Anticommuting sets for eight Pauli strings on five qubits

Each site has a spin ½ with Pauli matrices X, Y, Z, and a string is a product of these. Enclose the lowest eigenvalue E₀ of
  (a) H = Z₁ − Y₂ + Z₅ − X₁Z₃ − X₁Y₄ + X₁X₅ + Z₁X₅ + Y₂Z₃
  (b) H = −2Z₁ + Y₂ − 2Z₅ + 2X₁Z₃ − 2X₁Y₄ + 2X₁X₅ + 3Z₁X₅ − Y₂Z₃
  (c) H = −3Z₁ + 2Y₂ + 2Z₅ + X₁Z₃ + 2X₁Y₄ − 4X₁X₅ − 3Z₁X₅ + 2Y₂Z₃

Bounds are rounded outwards (lower ones down, upper ones up). Percentages come from the rounded numbers as printed.

(a) Giving each term its own lowest eigenvalue, E₀ ≥ −8. These terms anticommute:
  Z₁ with X₁Z₃, X₁Y₄, X₁X₅
  Z₅ with X₁X₅, Z₁X₅
  X₁Z₃ with Z₁X₅
  X₁Y₄ with Z₁X₅
  X₁X₅ with Z₁X₅
A sum Σ aP of mutually anticommuting strings squares to Σ a², so it is at least −√(Σ a²). Splitting the terms into such groups,
  Z₁ − X₁Z₃ ≥ −√(1 + 1) = −√2
  X₁X₅ + Z₁X₅ + Z₅ ≥ −√(1 + 1 + 1) = −√3
  −Y₂ + Y₂Z₃ − X₁Y₄ ≥ −3 (term by term)
and E₀ ≥ −3 − √2 − √3 ≥ −6.1463.

Putting a = ⟨P⟩ gives Σ⟨P⟩² ≤ 1 on any such set. These inequalities can be added with weights, even where the sets overlap. The weighted sets
  5 × {Y₂}
  6 × {Z₁, X₁Z₃}
  5 × {Y₂Z₃}
  4 × {Z₁, X₁Y₄}
  2 × {X₁Y₄, Z₁X₅}
  8 × {Z₅, X₁X₅, Z₁X₅}
add up to 10⟨Z₁⟩² + 5⟨Y₂⟩² + 8⟨Z₅⟩² + 6⟨X₁Z₃⟩² + 6⟨X₁Y₄⟩² + 8⟨X₁X₅⟩² + 10⟨Z₁X₅⟩² + 5⟨Y₂Z₃⟩² ≤ 30. By Cauchy–Schwarz, with each squared coupling divided by its coefficient in that sum,
  ⟨H⟩² ≤ 30·(1/10 + 1/5 + 1/8 + 1/6 + 1/6 + 1/8 + 1/10 + 1/5) = 71/2,
so E₀ ≥ −√142/2 ≥ −5.9582.

For an upper bound, take these blocks side by side (unnormalized, with Z = 1 on ↑):
  |↑↑⟩ + 2|↑↓⟩ − 2|↓↑⟩ − 4|↓↓⟩ on sites 1 and 5, with ⟨X₁⟩ = −4/5, ⟨Z₁⟩ = ⟨Z₅⟩ = −3/5, ⟨X₁X₅⟩ = −16/25, ⟨Z₁X₅⟩ = −12/25
  |↑↓⟩ + i|↓↓⟩ on sites 2 and 3, with ⟨Y₂⟩ = 1, ⟨Z₃⟩ = ⟨Y₂Z₃⟩ = −1
  |↑⟩ − i|↓⟩ on site 4, with ⟨Y₄⟩ = −1
A term's mean is the product of its parts' means in the blocks. This gives ⟨H⟩ = −3/5 − 1 − 3/5 − (−4/5)·(−1) − (−4/5)·(−1) − 16/25 − 12/25 − 1 = −5.92.

Hence −5.9582 ≤ E₀ ≤ −5.92, a gap of 0.65% of the trial energy's depth below the spectrum's mean (at 0). Numerically (uncertified) E₀ ≈ −5.9349, so the lower bound has 61% of the slack. In the numerical ground state the sets have Σ⟨P⟩² ≈ 1.00, 1.00, 1.00, 1.00, 0.93, 1.00. Equality in the bound would need, among other things, ⟨Z₁X₅⟩ ≈ −0.50 and ⟨Z₅⟩ ≈ −0.63, where that state has −0.46 and −0.59.

(b) Term by term, E₀ ≥ −15. Grouping the terms,
  −2Z₁ + 2X₁Z₃ ≥ −√(4 + 4) = −2√2
  2X₁X₅ + 3Z₁X₅ − 2Z₅ ≥ −√(4 + 9 + 4) = −√17
  Y₂ − Y₂Z₃ − 2X₁Y₄ ≥ −4 (term by term)
and E₀ ≥ −4 − 2√2 − √17 ≥ −10.9516.

The weighted sets
  2 × {Y₂}
  5 × {Z₁, X₁Z₃}
  2 × {Y₂Z₃}
  2 × {Z₁, X₁Y₄}
  3 × {X₁Y₄, Z₁X₅}
  7 × {Z₅, X₁X₅, Z₁X₅}
add up to 7⟨Z₁⟩² + 2⟨Y₂⟩² + 7⟨Z₅⟩² + 5⟨X₁Z₃⟩² + 5⟨X₁Y₄⟩² + 7⟨X₁X₅⟩² + 10⟨Z₁X₅⟩² + 2⟨Y₂Z₃⟩² ≤ 21. By Cauchy–Schwarz,
  ⟨H⟩² ≤ 21·(4/7 + 1/2 + 4/7 + 4/5 + 4/5 + 4/7 + 9/10 + 1/2) = 219/2,
so E₀ ≥ −√438/2 ≥ −10.4643.

For an upper bound, take these blocks side by side:
  5|↑↑⟩ − 3|↑↓⟩ + 3|↓↑⟩ − |↓↓⟩ on sites 1 and 5, with ⟨X₁⟩ = 9/11, ⟨Z₁⟩ = ⟨Z₅⟩ = 6/11, ⟨X₁X₅⟩ = −7/11, ⟨Z₁X₅⟩ = −6/11
  |↑↓⟩ − i|↓↓⟩ on sites 2 and 3, with ⟨Y₂⟩ = ⟨Z₃⟩ = −1, ⟨Y₂Z₃⟩ = 1
  |↑⟩ + i|↓⟩ on site 4, with ⟨Y₄⟩ = 1
This gives ⟨H⟩ = −2·(6/11) − 1 − 2·(6/11) + 2·(9/11)·(−1) − 2·(9/11) + 2·(−7/11) + 3·(−6/11) − 1 = −114/11 ≤ −10.3636.

Hence −10.4643 ≤ E₀ ≤ −10.3636, a gap of 0.97% of the trial energy's depth below the spectrum's mean (at 0). Numerically E₀ ≈ −10.3801, so the lower bound has 84% of the slack. In the ground state the sets have Σ⟨P⟩² ≈ 1.00, 0.99, 1.00, 0.99, 0.94, 1.00. Equality in the bound would need, among other things, ⟨Z₁X₅⟩ ≈ −0.60 and ⟨Z₅⟩ ≈ 0.57, where that state has −0.56 and 0.53.

(c) Term by term, E₀ ≥ −19. Grouping the terms,
  −3Z₁ + 2X₁Y₄ ≥ −√(9 + 4) = −√13
  −4X₁X₅ − 3Z₁X₅ + 2Z₅ ≥ −√(16 + 9 + 4) = −√29
  2Y₂ + X₁Z₃ + 2Y₂Z₃ ≥ −5 (term by term)
and E₀ ≥ −5 − √13 − √29 ≥ −13.9908.

The weighted sets
  3 × {Y₂}
  2 × {Z₁, X₁Z₃}
  3 × {Y₂Z₃}
  4 × {Z₁, X₁Y₄}
  8 × {Z₅, X₁X₅, Z₁X₅}
add up to 6⟨Z₁⟩² + 3⟨Y₂⟩² + 8⟨Z₅⟩² + 2⟨X₁Z₃⟩² + 4⟨X₁Y₄⟩² + 8⟨X₁X₅⟩² + 8⟨Z₁X₅⟩² + 3⟨Y₂Z₃⟩² ≤ 20. By Cauchy–Schwarz,
  ⟨H⟩² ≤ 20·(9/6 + 4/3 + 4/8 + 1/2 + 4/4 + 16/8 + 9/8 + 4/3) = 1115/6,
so E₀ ≥ −13.6321.

For an upper bound, take these blocks side by side:
  4|↑↑⟩ + 7|↑↓⟩ + 2|↓↑⟩ + 2|↓↓⟩ on sites 1 and 5, with ⟨X₁⟩ = ⟨X₁X₅⟩ = 44/73, ⟨Z₁⟩ = 57/73, ⟨Z₅⟩ = −33/73, ⟨Z₁X₅⟩ = 48/73
  |↑↑⟩ − i|↓↑⟩ on sites 2 and 3, with ⟨Y₂⟩ = ⟨Y₂Z₃⟩ = −1, ⟨Z₃⟩ = 1
  |↑⟩ − i|↓⟩ on site 4, with ⟨Y₄⟩ = −1
This gives ⟨H⟩ = −3·(57/73) + 2·(−1) + 2·(−33/73) + 44/73 + 2·(44/73)·(−1) − 4·(44/73) − 3·(48/73) + 2·(−1) = −893/73 ≤ −12.2328.

Hence −13.6321 ≤ E₀ ≤ −12.2328, a gap of 11% of the trial energy's depth below the spectrum's mean (at 0). Numerically E₀ ≈ −12.2410, so the lower bound has over 99% of the slack. In the ground state the sets have Σ⟨P⟩² ≈ 1.00, 0.98, 1.00, 0.98, 1.00. Equality in the bound would need, among other things, ⟨X₁Z₃⟩ ≈ −0.73, ⟨X₁X₅⟩ ≈ 0.73 and ⟨X₁Y₄⟩ ≈ −0.73, where that state has 0.59, 0.59 and −0.59.